The Neumann gap of a dodecomino

· A B C ·
D E · · ·
F G H I J
K L · · ·

With ∂ψ/∂n = 0 on the boundary of these 12 unit squares, the continuum −∇² has λ₁ = 0. Bound λ₂. Does the Payne–Weinberger bound for convex regions survive?

Bounds are rounded outwards (lower ones down, upper ones up). Widths and ratios come from the printed bounds.

Let m be the mean of ψ on a square. Over adjacent pairs, Σ(m − m′)² ≤ ∫|∇ψ|², and the variance within the squares is at most ∫|∇ψ|²/π². Adding the variances between and within them gives 1/λ₂ ≤ 1/a + 1/π², where a is the gap of the squares' graph Laplacian.

Dropping DF and KL leaves a tree. Join every pair of squares by its path. By Cauchy–Schwarz, 12/a is at most the largest total length of the paths through one link.

link | smaller side | sizes | each side's summed distances to it | total length
EG | ABCDE | 5, 7 | 7, 10 | 5×7 + 7×7 + 5×10 = 134
AE | ABC | 3, 9 | 3, 18 | 3×9 + 9×3 + 3×18 = 108
GH | HIJ | 3, 9 | 3, 16 | 3×9 + 9×3 + 3×16 = 102
AB | BC | 2, 10 | 1, 27 | 2×10 + 10×1 + 2×27 = 84
HI | IJ | 2, 10 | 1, 25 | 2×10 + 10×1 + 2×25 = 80
FG | FK | 2, 10 | 1, 19 | 2×10 + 10×1 + 2×19 = 68
BC | C | 1, 11 | 0, 37 | 11 + 37 = 48
IJ | J | 1, 11 | 0, 35 | 11 + 35 = 46
FK | K | 1, 11 | 0, 29 | 11 + 29 = 40
DE | D | 1, 11 | 0, 23 | 11 + 23 = 34
GL | L | 1, 11 | 0, 21 | 11 + 21 = 32

So a ≥ 6/67 and λ₂ ≥ 0.0887. The full Laplacian has the diagonal (2, 2, 1, 2, 3, 3, 4, 2, 2, 1, 2, 2). With 0.161 taken off it, the pivots are 1.84, 1.30, 0.067, 1.84, −1.11, 2.56, 4.64, 1.62, 1.22, 0.021, 1.42, 0.075. Only E's is negative, so a > 0.161 and λ₂ ≥ 0.158. From above, try a bilinear ψ with these corner values:

  · −10 −12 −16 −18   ·
 −3  −5  −9 −16 −18   ·
 −2  −2   2  12  18  20
  0   1   4  12  18  20
  1   2   2   ·   ·   ·

Summed from A to L, ∫|∇ψ|² = (154 + 204 + 24 + 34 + 358 + 40 + 112 + 496 + 216 + 24 + 12 + 24)/6 = 283, ∫ψ² = (2992 + 6420 + 10416 + 340 + 604 + 40 + 112 + 2272 + 8208 + 13008 + 42 + 192)/36 = 7441/6 and ∫ψ = −1/2. Without its mean, ψ gives λ₂ ≤ 0.229. On triangles of diameter h, Crouzeix–Raviart elements with Liu's correction, and conforming linear ones, give these lower and upper bounds:

h | edges | lower | upper | width/upper | time
1 | 83 | 0.180 | 0.232 | 22% | 10 ms
1/2 | 310 | 0.193 | 0.214 | 9.8% | 20 ms
1/4 | 1196 | 0.1995 | 0.2074 | 3.8% | 40 ms
1/8 | 4696 | 0.2018 | 0.2049 | 1.5% | 0.3 s (also bounding λ₃ to λ₆)

The farthest corners are 4 apart across and 4 in height. For a convex region, Payne and Weinberger would give λ₂ ≥ π²/32 = 0.308. Here that is false: it is 1.50 times the upper bound 0.2049, and the bilinear trial state already refutes it.